One electron on the bare nuclei of C₃H₇NS (SMILES NC1(S)CC1)

The 12 nuclei of C₃H₇NS are fixed by this idealized Z-matrix, in bohr and degrees:
N1
C2 N1 2.75
S3 C2 3.3 N1 111
C4 C2 2.85 N1 118 S3 145
C5 C4 2.85 C2 60 N1 110
H6 N1 1.95 C2 109 S3 −55
H7 N1 1.95 C2 109 S3 55
H8 S3 2.55 C2 98 N1 180
H9 C4 2.05 C2 118 C5 −105
H10 C4 2.05 C2 119 C5 105
H11 C5 2.05 C2 118 C4 105
H12 C5 2.05 C2 119 C4 −105
One nonrelativistic electron in ℝ³ has H = −½Δ − Σ Zᵢ/rᵢ in atomic units. We enclose the deepest levels of this ion, C₃H₇NS⁴⁷⁺.

Bounds are rounded outwards (lower ones down, upper ones up). Percentages come from the printed numbers.

Near a nucleus Z, the other 11 attract by Φ + U₁ + U₂ + …, where the multipole Uₗ has the angular mean square (Mₗrˡ)²/(2l+1), so M₁ is the field. Its 1s level should be near e = −Z²/2 − Φ. Distances are shown rounded, but all sums use them unrounded.
S3: Φ = 7/4.996 + 6/3.3 + 6/5.34 + 6/5.31 + 2×1/5.22 + 1/2.55 + 1/7.07 + 1/5.62 + 1/7.04 + 1/5.57 ≈ 6.888, so e ≈ −134.888. The fields, 0.55 from C2, 0.28 from N1, 0.21 from C5, 0.21 from C4 and 7 more, combine to M₁ = 1.28; M₂ = 0.247 and M₃ = 0.067.

Cutting space into disjoint balls and their exterior, with Neumann conditions, lowers every level. For a nucleus alone in a ball of radius d, the slopes of hydrogen's regular s and p solutions at Zd give floors, in units of Z²: S (d = 0.9) has its first two levels above −0.501×256 and −0.127×256; N (d = 0.7) has no level under −0.508×49; C (d = 0.7) has no level under −0.522×36; H (d = 0.5) has no level under −3.056. In S3's ball the others attract by at most Σ Z/(distance − 0.9) ≈ 7/4.10 + 6/2.4 + 6/4.44 + 6/4.41 + 2×1/4.32 + 1/1.65 + 1/6.17 + 1/4.72 + 1/6.14 + 1/4.67, which rounds up to 8.8. The exterior's potential is harmonic, so it is lowest on some ball's surface. For each ball, here are that attraction, the floors under its first two levels, and the floor under the potential on its surface.
ball | others | first | second | surface
N1 | 12.2 | −37.1 | – | −22.2
C2 | 17.2 | −36.0 | – | −25.8
S3 | 8.8 | −137.1 | −41.4 | −26.6
C4, C5 | 13.4 | −32.2 | – | −22.0
H8 (the worst H) | 14.0 | −17.1 | – | −16.0
So at most one level lies under ρ = −41.4, set by S3's second level, and the ground energy is at least −137.1, against −1152 for the united atom. The balls tried give no ρ a full hartree above the 1s levels of C and N, so those aren't enclosed.

With that count, Temple's lower bound lies about σ²/(−41.4 − e) under the energy of a trial function with variance σ². A plain 1s has σ² ≈ M₁²/Z² + 9M₂²/2Z⁴ + 45M₃²/Z⁶. The factor 1 + Σ Uₗ(1/(lZ²) + r/((l+1)Z)), over l ≤ L, cancels those multipoles and gains about 9M₁²/4Z⁴ + 15M₂²/2Z⁶ + 525M₃²/8Z⁸.
S3: σ² ≈ 1.28²/256 + 0.247²/14564 + 0.067²/372827 ≈ 0.0064, and with every remainder bounded it is at most 0.0065, costing 0.0065/93.5 = 7.0×10⁻⁵. Polarizing gains 5.6×10⁻⁵ + 2.7×10⁻⁸ + 6.9×10⁻¹¹, and leaves σ² ≤ 4.6×10⁻⁶, 3.7×10⁻⁸, 2.4×10⁻⁸ for L = 1, 2, 3.

Temple's and Ritz's bounds take 0.1 s of interval arithmetic. The table has the level's enclosure without polarization, its widths before rounding as L grows, and the best enclosure.
level | near | L=0 | widths at L=1, 2, 3 | best | width/Φ
1 | S3 | [−134.888394, −134.888324] | 5×10⁻⁸, 4×10⁻¹⁰, 2×10⁻¹⁰ | [−134.888380900, −134.888380899] | 1×10⁻⁸%

To more digits S3's e is in [−134.8883243, −134.8883242], so level 1 lies between 5.65×10⁻⁵ and 5.67×10⁻⁵ below it. The balls' −137.1 was 1.6% too low.